Rydberg blockade on a king's graph with vacancies (16 atoms), at detuning Δ = 2

16 atoms sit on a square grid of spacing 1 (dots are empty):
  1  2  .  3  4
  5  6  7  8  9
  .  . 10 11 12
  . 13 14 15 16
A radius of 1.6 blockades 37 pairs. No such pair may be doubly excited. In units of half the Rabi frequency, H = −Σ σˣᵢ − Δk on the allowed configurations, where k counts excited atoms and Δ = 2. Bound the lowest energy E₀.

Bounds, including those on Hψ/ψ, ⟨k⟩ and the cliques' levels, are rounded outwards (lower ones down, upper ones up). Widths come from the printed bounds.

Keeping the blockade only inside the cliques {1,2,5,6}, {3,4,8,9}, {7}, {10,13,14}, {11,12,15,16} enlarges the space, which can only lower the energy. Each clique is then a superatom whose drive grows as √size, with lowest level −(2 + √(4 + 4×4))/2 > −3.237, −(2 + √(4 + 4×3))/2 = −3 and −(2 + √(4 + 4×1))/2 > −2.415, so E₀ ≥ −3×3.237 − 3 − 2.415 = −15.126.

Off-diagonal elements are ≤ 0, so E₀ ≥ min Hψ/ψ for any ψ > 0 (Barta). The N(k) configurations with k excitations leave at most F(k) atoms free to be excited. Take ψ = 0.94ᵏ. Then Hψ/ψ (last column) is lowest for an excited set that leaves the most free:
k | N | such a set | its free atoms | F | −k/0.94 − 2k − 0.94F ≥
0 | 1 | {} | {1…16} | 16 | −15.04
1 | 16 | {13} | {1…9,11,12,15,16} | 13 | −15.29
2 | 83 | {1,13} | {3,4,7,8,9,11,12,15,16} | 9 | −14.59
3 | 170 | {1,4,7} | {12…16} | 5 | −13.9
4 | 123 | {1,4,7,13} | {12,15,16} | 3 | −15.08
5 | 16 | {1,4,7,12,13} | {} | 0 | −15.32
So this ψ gives E₀ ≥ −15.32. From above, ψ = 1.2ᵏ weights the rows by N×1.44ᵏ ≈ 1, 23.0, 172, 508, 529, 99.1. The unrounded weights give ⟨k⟩ ≥ 3.3798, so E₀ ≤ −(2 + 2/1.2)⟨k⟩ ≤ −12.39.

Now let ψ be any function of k. Barta gives E₀ ≥ −14.75 if every ratio r(k) = ψ(k+1)/ψ(k) has F(k)r(k) ≤ 14.75 − 2k − k/r(k−1). Rounding each down:
  r(0) = 14.75/16 → 0.921
  r(1) = (14.75 − 2 − 1/0.921)/13 → 0.897
  r(2) = (14.75 − 4 − 2/0.897)/9 → 0.946
  r(3) = (14.75 − 6 − 3/0.946)/5 → 1.115
  r(4) = (14.75 − 8 − 4/1.115)/3 → 1.054
and finally 14.75 − 10 − 5/1.054 ≈ 0.0062 ≥ 0. This is a tridiagonal eigenproblem with squared off-diagonals (k+1)F(k) = 16, 26, 27, 20, 15. Rayleigh's upper bound replaces F(k) by its mean (k+1)N(k+1)/N(k), giving 16, 2²×83/16 ≈ 20.8, 3²×170/83 ≈ 18.4, 4²×123/170 ≈ 11.6, 5²×16/123 ≈ 3.25.

Or each excited atom brings its own factor:
atoms | neighbours | factor | true occupation ≈
13 | 13: {10,14} | 1.18 | 0.57
1, 5 | 1: {2,5,6} | 1.1 | 0.38
4 | 4: {3,8,9} | 1.1 | 0.56
16 | 16: {11,12,15} | 0.97 | 0.43
2 | 2: {1,5,6,7} | 0.55 | 0.01
3 | 3: {4,7,8,9} | 0.68 | 0.01
14 | 14: {10,11,13,15} | 1.18 | 0.21
6 | 6: {1,2,5,7,10} | 0.55 | 0.01
9 | 9: {3,4,8,11,12} | 1.1 | 0.21
12 | 12: {8,9,11,15,16} | 0.97 | 0.16
15 | 15: {10,11,12,14,16} | 0.97 | 0.16
7 | 7: {2,3,6,8,10,11} | 1.56 | 0.78
8 | 8: {3,4,7,9,10,11,12} | 0.38 | 0.005
10 | 10: {6,7,8,11,13,14,15} | 0.5 | 0.004
11 | 11: {7,8,9,10,12,14,15,16} | 0.46 | 0.003
Of the 409 configurations, none is worse than the first of these three:
  none excited, all free: −4×1.1 − 2×0.55 − 0.68 − 1.56 − 0.38 − 0.5 − 0.46 − 3×0.97 − 2×1.18 ≥ −14.350
  {1,7,9,14,16} excited, none free: −10 − 2/1.1 − 1/1.56 − 1/1.18 − 1/0.97 ≥ −14.338
  {1,7,9,13,16} excited, none free: −10 − 2/1.1 − 1/1.56 − 1/1.18 − 1/0.97 ≥ −14.338
So E₀ ≥ −14.350, against −15.32 with one factor.

Barta's and Rayleigh's bounds, each optimized separately, with parameters counted after symmetry and widths relative to the 3.4018 that driving provably gains below −10:
  ψ(k), from the two tridiagonal eigenvalues (5 parameters): [−14.7467, −12.5207], 65%
  a factor per excited atom (15 parameters): [−14.3378, −13.3632], 29%
  × a function of k (19 parameters): [−13.9639, −13.3668], 18%
  × a factor per free atom (30 parameters, 0.1 s): [−13.5357, −13.3990], 4.0%
  × pair factors at distance 2 in the blockade graph (62 parameters, 0.5 s): [−13.4922, −13.3997], 2.7%
  eigenvector (all 409 configurations): [−13.4019, −13.4018]

Elsewhere ψ(k) gives [−3.42, −3.16] at Δ = −4, [−8.61, −7.31] at Δ = 0 and [−100.75, −100.16] at Δ = 20. For large Δ the ends approach −5Δ − 15/Δ and −5Δ − 3.25/Δ.